Extended Bose–Hubbard model on the honeycomb lattice at fixed chemical potential: moment bootstrap

Each site of the infinite honeycomb lattice holds any number of bosons, n = b†b. A site has 3 neighbours.
H = −Σ_⟨ij⟩ (b_i†b_j + h.c.) + Σ_⟨ij⟩ n_i n_j + 4 Σ n_i(n_i − 1) − 4 Σ n_i.
Bound e, the lowest energy per site over all particle numbers.

Bounds and proved ranges are rounded outwards (lower ends down, upper ends up). Gaps come from the rounded bounds.

For a first lower bound, dropping (b_i − b_j)†(b_i − b_j) ≥ 0 and n_i n_j ≥ 0 from every bond leaves 4n(n − 1) − 7n on each site. For n = 0, 1, 2, … this convex function starts 0, −7, −6, 3, so e ≥ −7.

Trial states give the upper bounds −3.340 from a mean-field product with ⟨n⟩ = 0.88 and |⟨b⟩| = 0.79; −3.446 from a product of clusters of 4 sites.

The bootstrap works with the moments of a large periodic lattice's ground state, which stays a ground state when averaged over the space group, complex conjugation and the global phase. Let 1 be a neighbour of site 0, and average over the choices. Then
e = −4⟨n⟩ + 4⟨b†²b²⟩ − 3⟨b₀†b₁⟩ + (3/2)⟨n₀n₁⟩.
Minimizing this under constraints that the ground state obeys gives a lower bound. For any operators O, the matrix ⟨O†O′⟩ is positive (positivity), and ⟨[H, O]⟩ = 0 (stationarity). As no O can lower the energy, the matrix G(O, O′) = ½⟨O†[H, O′] + O′†[H, O]⟩ is positive too (stability). For example,
G(b, b) = 4⟨n⟩ − 8⟨b†²b²⟩ + 3⟨b₀†b₁⟩ − 3⟨n₀n₁⟩
G(b†, b†) = −4 + 15⟨n⟩ + 8⟨b†²b²⟩ − 3⟨b₀†b₁⟩ + 3⟨n₀n₁⟩
G(n, n) = 3⟨b₀†b₁⟩
G(b², b²) = −16⟨b†³b³⟩ + 6⟨b₀†²b₀b₁⟩ − 6⟨b₀†²b₁†b₀²b₁⟩
G(b†b², b†b²) = −4⟨b†²b²⟩ − 20⟨b†³b³⟩ − 8⟨b†⁴b⁴⟩ + 6⟨b₀†²b₀b₁⟩ − 3⟨b₀†²b₁†b₀²b₁⟩ + 3⟨b₀†³b₀²b₁⟩ − 3⟨b₀†³b₁†b₀³b₁⟩
G(b†², b†²) = 108⟨n⟩ + 96⟨b†²b²⟩ + 16⟨b†³b³⟩ − 12⟨b₀†b₁⟩ + 24⟨n₀n₁⟩ − 6⟨b₀†²b₀b₁⟩ + 6⟨b₀†²b₁†b₀²b₁⟩
G(b, b†b²) = −4⟨b†²b²⟩ − 8⟨b†³b³⟩ + 3⟨b₀†²b₀b₁⟩ − 3⟨b₀†²b₁†b₀²b₁⟩

The first rung is positivity for the operators 1, b₀², b₀³, and b, b† and n on site 0 and its 3 neighbours. Later rungs add stationarity and stability, which grow with the moments in use, and these groups of operators with their adjoints (not counting any that the first rung has):
hops (24 operators): b_i†b_j, n_j on bonds with an end within one step
far (30 operators): b within three steps
two-step (18 operators): b_i†b_k for two-step paths that contain site 0
cubics (104 operators): b_i, n_i b_i, n_i b_j, b_i†b_j² on the hops' bonds
pairs (37 operators): b_i², b_i b_j there
quartics (55 operators): b_i†²b_i², b_i†²b_i b_j, n_i n_j there
integers: ⟨O†(n₀ − m)(n₀ − m − 1)O′⟩ is positive, for m = 0…3 and O of degree 2 or less
Each dual certificate is checked in interval arithmetic. Its residual is controlled by a priori bounds ⟨b†ᵏbᵏ⟩ ≤ 1.9, 1.7, 0.91, 0.73, … for k = 1, 2, …, which follow from G(bᵏ, bᵏ) ≥ 0.

Each row keeps the earlier constraints. Where there was a choice, the first column shows the gap that each candidate would leave, and the best was taken. Gaps to −3.446 are relative to the size of the best trial state's hopping energy, which is 1.92.
gap if added | added | moments | largest matrix | e ≥ | gap | seconds (other candidates excluded)
– | first rung | 7 | 5 | −5.501 | 107% | 0.03
– | stationarity and stability | 15 | 5 | −5.501 | 107% | 0.04
hops 26%, far 107%, two-step 68%, cubics 32%, pairs 107%, quartics 107%, integers 107% | hops | 159 | 29 | −3.938 | 26% | 0.1
far 26%, two-step 24%, cubics 20%, pairs 22%, quartics 19%, integers 26% | quartics | 390 | 84 | −3.818 | 19% | 0.9
far 19%, two-step 17%, cubics 15%, pairs 18%, integers 16% | cubics | 1637 | 84 | −3.741 | 15% | 14
far 15%, two-step 14%, pairs 15%, integers 14% | two-step | 1910 | 102 | −3.709 | 14% | 18
far 13%, pairs 13%, integers 13% | integers | 1983 | 102 | −3.693 | 13% | 20
far 12%, pairs 13% | far | 2164 | 102 | −3.679 | 12% | 24
– | pairs | 2284 | 102 | −3.678 | 12% | 28
The last rung has 113 stationarity equations. Its gap is 20%* without quartics, 19% without stability, 15% without hops, 14% without cubics, 14% without two-step, 13% without far, 13% without integers and still 12% without stationarity or without pairs. An asterisk means that the solver stalled short of the optimum, and the entry is the best that was certified with those constraints or some of them.

Some optimal moments of the first and last rungs follow. They are uncertified, and quantities at an optimum use their unrounded values. Extremizing a moment on the last rung, with the energy held below the best trial state's, proves a range for it. A dash marks a first-rung moment that isn't in e, or a range that wasn't calculated.
moment | first rung | last rung | proved range
⟨n⟩ | 1.00 | 0.90 | 0.76 to 1.02
⟨b†²b²⟩ | 0.00 | 0.22 | 0.10 to 0.32
⟨b₀†b₁⟩ | 1.00 | 0.68 | 0.47 to 0.76
⟨n₀n₁⟩ | 1.000 | 0.726 | –
⟨b†³b³⟩ | – | 0.018 | –
At the last optimum, G(b, b†b²)² ≤ G(b, b) G(b†b², b†b²) reads 0.360² ≤ 1.71 × 0.565. The bounds leave open whether the density is exactly 1. In all, −3.678 ≤ e ≤ −3.446. Fitted to the last rung's moments, the operator A ≈ b₀ + 1.68n₀b₀ − 0.58 Σ_j b_j + 0.013n₀ Σ_j b_j − 0.082 Σ_j n_j b_j has ⟨A†A⟩ = 0.012 before rounding, against 0.90 for its first term alone, so its square is a nearly tight constraint.

With stationarity, stability, hops, quartics and cubics added, at other chemical potentials:
coefficient of Σ n | e ≥ | trial state's e | ⟨n⟩
0 | −0.91 | −0.73 | 0.34 to 0.63
−2 | −2.13 | −1.87 | 0.54 to 0.87
−6 | −5.71 | −5.39 | 0.90 to 1.22
−8 | −8.03 | −7.69 | 1.08 to 1.41